Moment hierarchy for a Kitaev–Heisenberg–Γ-type model on a three-coordinated hexagonal net, K = (−1, −1, −1), J = −0.2, Γ = −0.3

Spins 1/2 with Pauli matrices σ = (X, Y, Z) sit on an infinite three-coordinated hexagonal net. Its 3D cell has twelve sites (A1 to A12), and A7(0,0,1) is A7 shifted by (0,0,1) cells. Each cell's 18 bonds form three symmetry classes:
class 1, K₁ = −1: x-bonds A1–A2, A3–A7(0,0,1), A4–A12(0,0,−1); y-bonds A5–A6, A8–A10, A9–A11 (making dimers)
class 2, K₂ = −1: x-bonds A5–A9(1,1,1), A6–A8, A10–A11(1,1,−1); y-bonds A1–A4, A2–A3, A7–A12 (making dimers)
class 3, K₃ = −1: z-bonds A1–A8(−1,0,0), A2–A10(−1,0,1), A3–A5, A4–A9, A6–A7, A11–A12 (making dimers)
H = Σ K σᵞᵢσᵞⱼ + J Σ σᵢ·σⱼ + Γ Σ (σᵅᵢσᵝⱼ + σᵝᵢσᵅⱼ) counts each bond once, with J = −0.2 and Γ = −0.3. Here γ is the bond's own axis, and α and β are the other two. Bound the ground-state energy per site, e.

Bounds and proved ranges are rounded outwards (lower ends down, upper ends up). Gaps and percentages come from the printed numbers.

Let k₁, k₂, k₃ be the means of ⟨σᵞσᵞ⟩ over each class, c₁, c₂, c₃ those of ⟨σ·σ⟩ over each class and g₁, g₂, g₃ those of ⟨σᵅσᵝ + σᵝσᵅ⟩ over each class. Then e = −0.5 k₁ − 0.5 k₂ − 0.5 k₃ − 0.1 c₁ − 0.1 c₂ − 0.1 c₃ − 0.15 g₁ − 0.15 g₂ − 0.15 g₃. A symmetry that permutes the bonds' axes permutes X, Y and Z with them, by a rotation that includes time reversal if the permutation is odd. One bond is diagonal in Bell states, with levels 1.6, 0.8, −0.6, −1.8. Term by term, e ≥ −(3/2) × 1.8 = −2.7000.

Any state bounds e from above. These repeat a unit along the given cell vectors, perhaps with commuting or disjoint gates on top, so that interval arithmetic can evaluate them on the infinite lattice.
optimized unit | repeated by | e ≤
twelve unentangled spins | (1,0,0) (0,1,0) (0,0,1) | −1.1 + 10⁻⁶
twelve spins with 18 commuting gates exp(−iθSᶻSᶻ), one a bond, in local axes | (1,0,0) (0,1,0) (0,0,1) | −1.3301
one 12-site cluster | (1,0,0) (0,1,0) (0,0,1) | −1.2911
one 16-site and one 8-site cluster joined by four 4-site, two 3-site and one 2-site gate | (1,0,0) (0,1,0) (0,0,2) | −1.3716

The matrix ⟨P†Q⟩ over any list of operators is positive semidefinite in every state. A ground state averaged over symmetries keeps its energy, so entries can be equated under translations and 12 point operations, and many vanish or coincide by spin symmetries and time reversal. Optimizing over the remaining entries, or moments, is a semidefinite program, whose dual certificate is verified in interval arithmetic. The list is centred on A1, with 1 included, and reach is the sum of an operator's sites' distances from the centre, in bonds. For example, with A1, A2, A4, A8(−1,0,0) as sites 0 to 3, the matrix's real part includes
P \ Q | X₀ | X₁ | X₂ | iZ₀Y₃ | iZ₀Z₁
X₀ | 1 | k₁ | ⟨X₀X₂⟩ | ⟨Y₀Y₃⟩ | (1/2)g₁
X₁ | k₁ | 1 | ⟨X₁X₂⟩ | 0 | (1/2)g₁
X₂ | ⟨X₀X₂⟩ | ⟨X₁X₂⟩ | 1 | 0 | 0
iZ₀Y₃ | ⟨Y₀Y₃⟩ | 0 | 0 | 1 | ⟨Z₁Y₃⟩
iZ₀Z₁ | (1/2)g₁ | (1/2)g₁ | 0 | ⟨Z₁Y₃⟩ | 1

rung | operators added (how many) | moments | e ≥ | relative gap to −1.3716 | seconds
1 | X, Y, Z to reach 1 (12); H's own bond strings to reach 1 (15) | 45 | −1.5880 | 16% | <0.1
2 | X, Y, Z to reach 2 (30) | 216 | −1.5826 | 15% | <0.1
3 | other Pauli strings on bonds to reach 1 (12) | 216 | −1.5278 | 11% | <0.1
4 | products of spins two steps apart to reach 2 (81) | 1296 | −1.4969 | 9.1% | 0.7
5 | three-spin products to reach 2 (81) | 1296 | −1.4920 | 8.8% | 0.9
6 | other Pauli strings on bonds to reach 3 (36) | 2568 | −1.4554 | 6.1% | 6
Three-spin products live on connected triples.

Starting from rung 5's −1.4920, each group of operators is either dropped or extended by one shell, and the extensions' gains were used to choose rung 6:
operators | e ≥ if dropped | next reach (how many) | moments | e ≥ if extended
X, Y, Z | −1.4920 | not run | – | –
H's own bond strings | −1.4920 | 3 (45) | 2946 | −1.4821
other Pauli strings on bonds | −1.4920 | 3 (36) | 2568 | −1.4554
products of spins two steps apart | −1.5212 | not run | – | –
three-spin products | −1.4969 | not run | – | –
Dropping products of spins two steps apart costs most, 0.0292 or 24% of that rung's gap. Of the extensions that were run, that of other Pauli strings on bonds gains most, 0.0366 or 30% of that rung's gap. Adding other Pauli strings on bonds gained 0.0548 at first, but none of that is lost by dropping them now.

Rung 6 raises the −2.7000 found by hand to −1.4554, with a separate certificate that isn't printed. So −1.4554 ≤ e ≤ −1.3716, which is 0.2716 to 0.3554 below the unentangled state's −1.1. Diagonalizing 12 sites with periods (1,0,0) (0,1,0) (0,0,1) gives an uncertified −1.3987. Minimizing and maximizing a mean under rung 5 and e ≤ −1.3716 bounds it too.
symmetry-averaged mean | rung 6, uncertified | best trial state | proved range
k₁ | 0.527 | 0.476 | 0.171 to 0.844
k₂ | 0.527 | 0.476 | 0.171 to 0.844
k₃ | 0.527 | 0.476 | not run
c₁ | 0.708 | 0.799 | not run
c₂ | 0.708 | 0.799 | not run
c₃ | 0.708 | 0.800 | not run
g₁ | 1.006 | 0.930 | not run
g₂ | 1.006 | 0.930 | not run
g₃ | 1.006 | 0.927 | −0.069 to 1.696

At other values of Γ, rung 5 and a state with commuting gates, its repeating unit and angles chosen afresh for each row, give these bounds, beside some of the rung's uncertified means:
Γ | e ≥ | e ≤ | relative gap | g₁ | g₂ | g₃
−0.9 | −2.4298 | −2.1390 | 14% | 1.06 | 1.06 | 1.06
−0.7 | −2.1133 | −1.8687 | 13% | 1.05 | 1.05 | 1.05
−0.5 | −1.8001 | −1.5989 | 13% | 1.04 | 1.04 | 1.04
−0.1 | −1.1944 | −1.0631 | 12% | 0.96 | 0.96 | 0.96
0.1 | −1.1822 | −1.0091 | 17% | −0.93 | −0.93 | −0.93
0.5 | −1.7848 | −1.4366 | 24% | −1.04 | −1.04 | −1.04